Temple's bound for BeLi₂H₅¹⁴⁺ as a piece of the simple cubic lattice

Nuclei 1–8, of charges 1, 1, 3, 1, 4, 1, 3, 1, are fixed at (0,0,1), (0,1,0), (0,1,1), (0,2,0), (1,1,1), (1,2,0), (1,2,1) and (2,2,1), in units of 0.8. An electron in ℝ³, at distances r₁, …, r₈ from them, has H = −½Δ − 1/r₁ − 1/r₂ − 3/r₃ − 1/r₄ − 4/r₅ − 1/r₆ − 3/r₇ − 1/r₈ in atomic units. We enclose its ground energy E from a trial function's mean ⟨H⟩ and variance σ².

Bounds are rounded outwards (lower ones down, upper ones up), and gaps come from the printed numbers. Each basis's ⟨H⟩ and Eckart's numerator are rounded up, and ρ and Eckart's denominator down.

The point group Cs makes the sites within {1,8}, {2,6} and {3,7} equivalent. The distances, which the sums use unrounded, are
site | to 1 | to 2 | to 3 | to 4 | to 5 | to 6 | to 7 | to 8 | others' charge/distance, summed | ⟨H⟩ in its 1s orbital
1 | 0 | 1.13 | 0.8 | 1.79 | 1.13 | 1.96 | 1.79 | 2.26 | 11.4 | −9.29
2 | 1.13 | 0 | 0.8 | 0.8 | 1.13 | 1.13 | 1.39 | 1.96 | 13.0 | −10.1
3 | 0.8 | 0.8 | 0 | 1.13 | 0.8 | 1.39 | 1.13 | 1.79 | 12.3 | −16.6
4 | 1.79 | 0.8 | 1.13 | 0 | 1.39 | 0.8 | 1.13 | 1.79 | 11.8 | −9.71
5 | 1.13 | 1.13 | 0.8 | 1.39 | 0 | 1.13 | 0.8 | 1.13 | 11.8 | −19.7

The ground state has no node, so the group leaves it unchanged, and all trial functions below are invariant too. If ρ is at most the next level of that symmetry, then ⟨(H−E)(H−ρ)⟩ ≥ 0, so E ≥ ⟨H⟩ − σ²/(ρ − ⟨H⟩) once ⟨H⟩ < ρ. Birman–Schwinger with N Sturmian shells on each of the 8 sites and a bounded tail certifies these floors under the first three such levels:
N | lowest | second | third | time
2 | −29.5 | −24.7 | −17.7 | 30 ms
4 | −21.7 | −17.2 | −13.1 | 50 ms
6 | −20.8 | −16.1 | −12.8 | 0.1 s
8 | −20.6 | −15.8 | −12.8 | 0.8 s
9 | −20.51 | −15.70 | −12.73 | 1.8 s
So take ρ = −15.7.

As a first trial function u, add up
e^(−1.5rᵢ²) + 2e^(−12rᵢ²) for i = 3,7;
2e^(−1.5r₅²) + 10e^(−12r₅²).
With T = −½Δ and V = T − H, normalized u has ⟨T⟩ = 5.35, ⟨V⟩ = 24.64, ‖Tu‖² = 114.4, 2⟨Tu,Vu⟩ = 433.2 and ⟨V²⟩ = 760.7. So ⟨H⟩ is in [−19.29, −19.28] and σ² = ‖Hu‖² − ⟨H⟩² ≈ 114.4 − 433.2 + 760.7 − 372.1, from unrounded integrals, is at most 69.9, which gives E ≥ −19.29 − 69.9/3.58 ≥ −38.9.

Now give each site Gaussians with exponents 0.3×2.5ʲ, j = 0–31 for s, 1–10 for p, 1–6 for d and 2–4 for f, and keep their combinations of that symmetry; the interval integrals take 27 s. Temple uses the Ritz vector, and Lehmann's bound is Temple's maximized over the basis, which grows in j or in angular momentum, whichever gives the smaller σ². The split is the percentage of σ² within 0.03 of a site, from 0.03 to 0.3, and beyond 0.3 (uncertified).
basis | size | ⟨H⟩ | σ² ≤ | split | Temple | Lehmann | its gap/(−E)
s, j≤3 | 20 | −19.36 | 58.5 | 33/53/14 | −35.4 | −31.0 | 57%
s, j≤6 | 35 | −20.12 | 48.4 | 79/16/5 | −31.1 | −26.7 | 32%
s, j≤10 | 55 | −20.15 | 12.7 | 73/8/19 | −23.1 | −22.5 | 12%
s, j≤15 | 80 | −20.153 | 4.33 | 23/21/56 | −21.13 | −21.02 | 4.3%
sp, j≤15 | 210 | −20.385 | 1.13 | 81/4/15 | −20.63 | −20.60 | 1.1%
sp, j≤20 | 235 | −20.3851 | 0.317 | 32/14/54 | −20.453 | −20.445 | 0.29%
spd, j≤20 | 361 | −20.3916 | 0.107 | 87/3/10 | −20.415 | −20.413 | 0.10%
spd, j≤25 | 386 | −20.39161 | 0.0235 | 40/15/45 | −20.3967 | −20.3963 | 0.023%
spdf, j≤25 | 473 | −20.39180 | 0.0115 | 84/6/10 | −20.3943 | −20.3941 | 0.011%
spdf, j≤31 | 503 | −20.391804 | 0.00260 | 27/28/45 | −20.39236 | −20.39225 | 0.0022%
In the last row Temple's bound is 0.00260/4.69 ≈ 0.00055 under ⟨H⟩, and beats the Sturmian floor −20.51.

Raising the top exponent from 2.7×10⁷ to 2.7×10⁹ divides σ² by 4.6 and lifts Temple's bound by 0.018, while the unrounded ⟨H⟩ moves by less than 10⁻⁹. A missing cusp costs variance in proportion to (charge × ψ)² at the site. The best ψ has |ψ| = 0.067 at {1,8}, |ψ| = 0.11 at {2,6}, |ψ| = 0.98 at {3,7}, |ψ| = 0.047 at {4} and |ψ| = 4.0 at {5}, which, counting every site, predicts shares of <1%, <1%, 6%, <1% and 94%; within 0.03 of the sites, the row spd, j≤20 has <1%, <1%, 6%, <1% and 93%. In the row s, j≤6, Lehmann's vector cuts Temple's error, measured from −20.391804, 1.7-fold although only 78% of it is the wanted state; 16% is the last row's second Ritz state, at −15.6.

Leaving out some of the 503 functions moves the two unrounded bounds as follows:
left out | ⟨H⟩ rises by | Lehmann falls by
j>10 | 0.00011 | 1.0
exponents up to 0.75 | 4.0×10⁻⁶ | 2.5×10⁻⁵
p | 0.011 | 0.091
d | 0.0041 | 0.024
f | 0.00019 | 0.0021
those on {1,8} | 8.9×10⁻⁵ | 0.0015
those on {2,6} | 0.00020 | 0.0030
those on {3,7} | 0.082 | 0.072
those on {4} | 1.7×10⁻⁵ | 0.00031
those on {5} | 0.82 | 0.47

The second level's floor from N = 2, −24.7, is under E itself and can't serve as ρ. With ρ = −17.2 from N = 4, Temple's last gap would be 0.00081 in place of 0.00055. Lehmann's method with two levels under ρ = −12.8 gives E ≥ −20.39208. Its floor for the second level of this symmetry, with the second Ritz value, puts that level in [−15.56780, −15.56727], which is [4.82400, 4.82481] above E. By Eckart's inequality, at most (⟨H⟩ − E)/(ρ − E) ≤ 0.00028/4.69 ≤ 6.0×10⁻⁵ of the last Ritz vector's squared norm lies outside the true state. Altogether −20.39208 ≤ E ≤ −20.391804.